Relaxation rate of a facilitated spin chain with additive rates

In equilibrium the sites of an infinite chain independently hold 0 or 1, with probabilities 1/2 and 1/2. Site i is redrawn at a rate equal to the number of the sets {i − 1, i + 1} and {i + 1, i + 2} that hold only 1's. Bound the generator's gap Δ.

All bounds are rounded outwards (lower ones down, upper ones up). The percentage after “at least” comes from the printed bounds, and is rounded down.

Minus the generator is H = Σhᵢ, where hᵢ = g(1 − average over site i), and the rate g depends on the context, which is written with a dot for that site. A site with 11 on its right is always mobile, so that string can spread to free any site, and only constants are invariant.

On 2 free sites (in parentheses) between fixed ones, the nonzero blocks of H are
0(00,01,10,11)11: [[1,−1,0,0], [−1,2,0,−1], [0,0,2,−2], [0,−1,−2,3]]/2, characteristic polynomial x(4x³ − 16x² + 17x − 4), eigenvalues 0, 0.329, 1.26, 2.41
0(01,10,11)10: [[1,0,−1], [0,1,−1], [−1,−1,2]]/2, eigenvalues 0, 1/2, 3/2
1(00,01,10,11)11: [[1,−1,0,0], [−1,3,0,−2], [0,0,2,−2], [0,−2,−2,4]]/2, characteristic polynomial x(2x³ − 10x² + 13x − 4), eigenvalues 0, 0.449, 1.43, 3.12
1(01,11)00 (and 1 more with this spectrum): [[1,−1], [−1,1]]/2, eigenvalues 0, 1
1(01,10,11)10: [[2,0,−2], [0,1,−1], [−2,−1,3]]/2, characteristic polynomial x(2x² − 6x + 3), eigenvalues 0, (3 − √3)/2, (3 + √3)/2

On 3 free sites, the slowest blocks of H are
0(000,001,010,011,100,101,110,111)11: [[1,−1,0,0,0,0,0,0], [−1,2,0,−1,0,0,0,0], [0,0,2,−2,0,0,0,0], [0,−1,−2,4,0,0,0,−1], [0,0,0,0,1,−1,0,0], [0,0,0,0,−1,3,0,−2], [0,0,0,0,0,0,2,−2], [0,0,0,−1,0,−2,−2,5]]/2, characteristic polynomial x(x² − 3x + 1)(8x⁵ − 56x⁴ + 128x³ − 120x² + 43x − 4), eigenvalues 0, 0.140, (3 − √5)/2, 0.538, 1.27, …
1(000,001,010,011,100,101,110,111)11: [[1,−1,0,0,0,0,0,0], [−1,2,0,−1,0,0,0,0], [0,0,3,−2,0,0,−1,0], [0,−1,−2,5,0,0,0,−2], [0,0,0,0,1,−1,0,0], [0,0,0,0,−1,3,0,−2], [0,0,−1,0,0,0,3,−2], [0,0,0,−2,0,−2,−2,6]]/2, characteristic polynomial x(8x⁷ − 96x⁶ + 442x⁵ − 1008x⁴ + 1215x³ − 753x² + 211x − 20), eigenvalues 0, 0.189, 0.401, 1.17, 1.34, …

Upper bounds. A test function Σₓe^(ikx)uₓ gives Δ ≤ f/S, its Dirichlet form over its variance, per site. Below, [w] is 1 where the string w occurs and 0 elsewhere. For u = [000000] at k = 0, f sums probability × rate × |change|² over one direction of each move that contributes: 00000(1→0)11 1/256 × 1/2 × 1. S is the Fourier sum of the covariances at all distances. The best few distinct bounds from each length of string, with k the best multiple of π/2 or π/3 for each u:
u | mean | covariance at distance 0, 1, … | k | S | f | Δ ≤
[0] | 1/2 | 1/4 | 0 | 1/4 | 1/8 | 1/2
[00] | 1/4 | 3/16, 1/16 | 0 | 5/16 | 1/32 | 1/10
[10] | 1/4 | 3/16, −1/16 | π | 5/16 | 3/32 | 3/10
[000] | 1/8 | 7/64, 3/64, 1/64 | 0 | 15/64 | 1/64 | 1/15
[100] | 1/8 | 7/64, −1/64, −1/64 | π/2 | 9/64 | 1/64 | 1/9
[0000] | 1/16 | 15/256, 7/256, 3/256, 1/256 | 0 | 37/256 | 1/128 | 2/37
[00000] | 1/32 | 31/1024, 15/1024, 7/1024, 3/1024, … | 0 | 83/1024 | 1/256 | 4/83
[000000] | 1/64 | 63/4096, 31/4096, 15/4096, 7/4096, … | 0 | 177/4096 | 1/512 | 8/177
Optimizing u on 2, 3, 7, 9 sites (2, 4, 64, 256 parameters, 0.4 s) gives Δ ≤ 0.0987, 0.0650, 0.0265, 0.0211 at k = 0.

Lower bounds. Let εₘ be the least nonzero level of m consecutive terms with the worst fixed boundary. Terms more than 2 apart commute, so their products are ≥ 0, and ‖h‖ ≤ 2. Squaring the block and adding its translates, as Knabe did, then gives Δ ≥ (mεₘ − 2² × 2)/(m − 2), which no length below makes positive. More flexibly, a semidefinite program makes Σᵢⱼhᵢhⱼ/(m − |i − j|) − γΣhᵢ/m + Y⊗1 − 1⊗Y ≥ 0 on the block, where Y acts on the excited states of m − 1 terms, within each class of strings that they connect. Over all translates Y cancels and only distant products are missing, so H² ≥ γH and Δ ≥ γ.
m | largest matrix | εₘ ≥ | that boundary | unknowns in Y | γ | seconds
3 | 8 | 0.1401 | 0…11 | 20 | fails (≈ −0.47) | 0.03
4 | 16 | 0.0812 | 0…11 | 100 | fails (≈ −0.087) | 0.06
5 | 32 | 0.0541 | 0…11 | 447 | fails (≈ −0.035) | 0.2
6 | 64 | 0.0406 | 0…11 | 1891 | fails (≈ −0.017) | 2
7 | 128 | 0.0328 | 0…11 | 7783 | fails (≈ −0.0050) | 92
8 | 256 | 0.0278 | 0…11 | – | not run | 0.2

So Δ ≤ 0.0211, and none of these lower bounds is positive. The level ε₈ exceeds Δ by at least 31%.